Sum-rule bounds on the frontier π polarizability of the anthracene radical anion

The anthracene radical anion, C₁₄H₁₀⁻, has the SMILES c1ccc2cc3ccccc3cc2c1 when neutral, whose order numbers its heavy atoms. It is held planar, with these (y, z) in Å and their images under y → −y and z → −z: C1 (0.70, −3.70), C3 (−1.40, −2.49), C4 (−0.73, −1.24), C5 (−1.40, 0). Hydrogens lie on the outer bisectors, with C–H = 1.09 Å. Ĥ is the Coulomb Hamiltonian of 7 of its 15 valence π electrons (88 electrons in all are frozen) in 9 orbitals: π₅² π₆² π₇² π₈¹ of Hartree–Fock (ROHF) in 6-31G, and the lowest 5 of the 6 virtual π combinations closest to the STO-3G space. Its rounded integrals define a finite-basis problem, not the continuum one. Energies are in Eh, with totals counted from E(ROHF) = −535.767 Eh. The spin-averaged Fock levels are π₅ −0.186, π₆ −0.160, π₇ −0.092 (20% each on C12 and C5), π₈ 0.117 (21% each on C12 and C5), π₉ 0.362, π₁₀ 0.379, π₁₁ 0.467, π₁₂ 0.472 (14% each on C12 and C5) and π₁₃ 0.593. Percentages are uncertified weights of orbitals on atoms and, below, of vectors in excitations i → a of the ROHF determinant (only the largest are listed).

ψ is the lowest of 1512 ²B₃u states (in D₂h). An excited state n, at ω above it, has strength s = |⟨n|Z|ψ⟩|², where Z sums the electrons' coordinates. Bound α_zz = 2Σs/ω, and likewise α_yy, in atomic units, from the sums m_k = Σsωᵏ, which are expectation values in ψ, and a sharp floor under ω. Bounds are rounded outwards. Widths are taken from the printed bounds; other table entries, intermediate steps and diagnostics use unrounded values.

Z takes ψ into 1512 excited ²B₂g states, as 36% π₇ → π₉, 29% π₈ → π₁₀ and 20% π₆ → π₈. The lowest (72% π₈ → π₁₀) has ω ≥ Δ = 0.158. Both ψ and Δ come from an untimed diagonalization, and are then verified. The sums are m₀ = 22.7124, m₁ = 6.79285, m₂ = 2.33453 and m₃ = 1.02101. Putting every ω at Δ gives Unsöld's α_zz ≤ 2m₀/Δ = 45.425/0.158 ≈ 288. The mean is a₁ = m₁/m₀ = 0.29908, so by convexity α_zz ≥ 45.425/0.29908 ≈ 151. With the variance b₁² = m₂/m₀ − a₁² ≈ 0.013337, the worst case is a 2×2 matrix with elements a₁, b₁ and a* that has one level at Δ. That needs a* = 0.158 + 0.013337/(0.29908 − 0.158) ≈ 0.2525, so α_zz ≤ 45.425/(0.29908 − 0.013337/0.2525) ≈ 185. From m₃ the true element is a₂ ≈ 0.7665, and 45.425/(0.29908 − 0.013337/0.7665) ≈ 161.2 is a lower bound again. In general the sums through m_2k fix k Lanczos steps, and α_zz = 2m₀/(a₁ − b₁²/(a₂ − b₂²/…)). As the derivatives of 1/ω alternate in sign, this is too low when cut off after a_k (Gauss), and too high when closed by the a* that puts a pole at Δ (Radau):
k | a_k | b_k | a* | α_zz ≥ | ≤ | width/middle
1 | 0.2991 | 0.1155 | 0.2525 | 151 | 185 | 20%
2 | 0.7665 | 0.3611 | 0.4117 | 161.2 | 168.6 | 4.5%
3 | 0.7930 | 0.4408 | 0.6676 | 164.0 | 166.6 | 1.6%
4 | 1.095 | 0.4926 | 0.7260 | 165.15 | 166.02 | 0.53%
5 | 1.291 | 0.5940 | 0.7828 | 165.51 | 165.83 | 0.19%
6 | 1.467 | 0.7424 | 0.9636 | 165.63 | 165.77 | 0.084%
7 | 1.762 | 0.8781 | 1.123 | 165.682 | 165.738 | 0.034%
8 | 2.024 | 0.9082 | 1.074 | 165.702 | 165.727 | 0.015%

The 8 steps take 16 ms. At k = 2, Gauss puts the rounded strengths 21.54 at 0.272 and 1.18 at 0.794, and Radau 4.12 at 0.158, 18.16 at 0.314 and 0.43 at 1.005. The uncertified spectrum's main lines are 2.18 at 0.198 (66% π₆ → π₈), 9.54 at 0.266 (75% π₇ → π₉) and 8.16 at 0.326 (78% π₇ → π₉). Radau's pole at Δ gives 31% of its bound, but the real level only 10% of α_zz. The upper side has 39% of the unrounded slack. The oscillator strengths sum to 2m₁ = 13.6, against 7 active electrons, and Kirkwood's continuum formula 4m₀²/7 = 294.8 is no lower bound here: it exceeds the upper one.

Y takes ψ into 1512 excited ²B₁g states, as 26% π₆ → π₉, 25% π₅ → π₁₀ and 21% π₇ → π₈. The lowest (87% π₇ → π₈) has ω ≥ Δ = 0.112. Here m₀ = 8.794, so α_yy ≤ 17.59/0.112 ≈ 158, and then:
k | a_k | b_k | a* | α_yy ≥ | ≤ | width/middle
1 | 0.3616 | 0.1353 | 0.1854 | 48.6 | 67.0 | 32%
2 | 0.4402 | 0.3269 | 0.5314 | 54.9 | 61.8 | 12%
3 | 0.7634 | 0.3313 | 0.5853 | 58.5 | 60.8 | 3.9%
4 | 0.9800 | 0.4864 | 0.7115 | 59.56 | 60.39 | 1.4%
5 | 1.157 | 0.5916 | 0.8979 | 59.95 | 60.29 | 0.57%
6 | 1.355 | 0.6822 | 1.130 | 60.12 | 60.26 | 0.23%

By each table's last row, the difference α_zz − α_yy lies in [105.442, 105.607], and its sign is settled at k = 1. At a frequency ν < 0.158, 2/ω becomes 1/(ω − ν) + 1/(ω + ν). At k = 8, the ν² coefficient of α_zz lies in [2717, 2733], and α_zz(ν) in:
ν | k = 1 | k = 2 | k = 8
0.047 | [155, 197] | [166, 177] | [172.005, 172.077]
0.095 | [168, 255] | [183, 210] | [196.46, 197.15]
0.14 | [194, 616] | [218, 388] | [269, 293]